The first gap of a non-separable three-dimensional optical lattice, without searching the zone

An atom in the infinite continuum has H = −(∂x² + 0.75∂y² + 1.5∂z²) + V, of period 2π in each coordinate, with

V = −2.5 C₁ − 2 C₂ − 2 C₃ + 0.3 C₄ + C₅ − 0.5 C₆
C₁ = cos x
C₂ = cos y
C₃ = cos z
C₄ = cos x cos y
C₅ = cos x cos z
C₆ = cos y cos z

All quantities are dimensionless, and Eₙ(k) is the nth Bloch level. Bound Δ = min E₂(k) − max E₁(k).

Bounds are rounded outwards (lower ones down, upper ones up). Percentages and bounds on Δ come from the printed numbers.

First compare with separable potentials. For factors in [−1, 1], a product falls short of 1 by at most the sum of their shortfalls, and is at most the mean of their squares. Both bounds are exact at the origin:

−1 + cos x + cos y ≤ C₄ ≤ 1/2 + (1/4) cos 2x + (1/4) cos 2y
−1 + cos x + cos z ≤ C₅ ≤ 1/2 + (1/4) cos 2x + (1/4) cos 2z
−1 + cos y + cos z ≤ C₆ ≤ 1/2 + (1/4) cos 2y + (1/4) cos 2z
V ≥ V₋ = −1.55 − 1.2 cos x − 1.7 cos y − 0.125 cos 2y − cos z − 0.125 cos 2z
V ≤ V₊ = 1.15 − 2.5 cos x + 0.325 cos 2x − 2.5 cos y + 0.075 cos 2y − 2.5 cos z + 0.25 cos 2z

Their bands are sums of one-dimensional bands, whose edges are periodic or antiperiodic levels. Leaving out the constants:

axis | V₋: band 1 starts above | V₋: band 2 starts above | V₊: band 1 ends below
x | −0.506 | 0.620 | −1.336
y | −0.999 | 0.439 | −1.549
z | −0.302 | 0.798 | −1.157

So E₁ ≤ 1.15 − 1.336 − 1.549 − 1.157 = −2.892 and, exciting along z, E₂ ≥ −1.55 − 0.506 − 0.999 + 0.798 = −2.257. That proves Δ ≥ 0.635.

Next put walls at x, y, z = ±π. Every Bloch state is allowed by free (Neumann) walls, and every state within hard (Dirichlet) walls obeys any Bloch condition. So at all k, E₂ is at least the second free level N₂, and E₁ at most the first hard level D₁. The box's states separate by parity. Term by term V ≥ −(2.5×1 + 2×1 + 2×1 + 0.3×1 + 1×1 + 0.5×1) = −8.3, and subdividing the cell proves V ≥ v = −5.71.

The factor cosⁿ(x/2) vanishes on the walls, and has ⟨−∂x²⟩ = n²/(8n − 4) and ⟨cos hx⟩ = n!²/[(n − h)!(n + h)!]. The product with n = 3, 4 and 2 has kinetic energy 9/20 + 3/7 + 1/2, and ⟨C₁⟩ = 3/4, ⟨C₂⟩ = 4/5, ⟨C₃⟩ = 2/3, ⟨C₄⟩ = 3/5, ⟨C₅⟩ = 1/2 and ⟨C₆⟩ = 8/15. So D₁ ≤ −3.016, which with the bound from V₋ gives Δ ≥ 0.759.

N₂ is the least of the second all-even free level and the other parities' lowest ones.

In large bases of sines and cosines, Ritz's method and a Schur complement, with V ≥ −5.71 on the omitted functions, give:

walls | first function | its energy | lowest level | second level
free | 1 | 0 | [−3.123, −3.122] | [−0.862, −0.861]
free | sin(z/2) | 1.375 | [−1.554, −1.553] | –
free | sin(y/2) | 1.1875 | [−1.586, −1.585] | –
free | sin(x/2) | 1.5 | [−1.73005, −1.73004] | –
free | sin(y/2) sin(z/2) | 2.4375 | [−0.220, −0.219] | –
free | sin(x/2) sin(z/2) | 3.125 | [0.268, 0.269] | –
free | sin(x/2) sin(y/2) | 2.7625 | [−0.090, −0.089] | –
free | sin(x/2) sin(y/2) sin(z/2) | 4.2625 | [1.715, 1.716] | –
hard | cos(x/2) cos(y/2) cos(z/2) | −2.2375 | [−3.07168, −3.07167] | –

So N₂ ≥ −1.73005, from the sin(x/2) level, D₁ ≤ −3.07167, and Δ ≥ 1.34162. Conversely, E₂ ≤ −1.73004 at k = (1/2, 0, 0) and E₁ ≥ −3.07168 at (1/2, 1/2, 1/2), so Δ ≤ 1.34164. Reflected in the walls, a box's states are Bloch states, and here the walls lose nothing within the precision. Smaller bases, with at least one function for each level, fall short of that upper bound on Δ as follows.

kinetic energy up to | free functions | N₂ ≥ | D₁ ≤ | Δ ≥ | relative shortfall | time
1 | 11 | −5.37 | −2.23 | −3.14 | 334% | 34 ms
2.5 | 31 | −4.29 | −2.61 | −1.68 | 225% | 0.1 s
5 | 70 | −2.36 | −2.99 | 0.63 | 53% | 47 ms
10 | 176 | −1.7318 | −3.0706 | 1.3388 | 0.21% | 47 ms
20 | 451 | −1.73005 | −3.07167 | 1.34162 | 0.0015% | 0.1 s

Moving one pair of walls to 0 and 2π gives N₂ ≥ −3.112 and D₁ ≤ −1.71 for x; N₂ ≥ −3.122 and D₁ ≤ −1.523 for y; N₂ ≥ −3.085 and D₁ ≤ −1.547 for z. Each of these fails to separate the bands.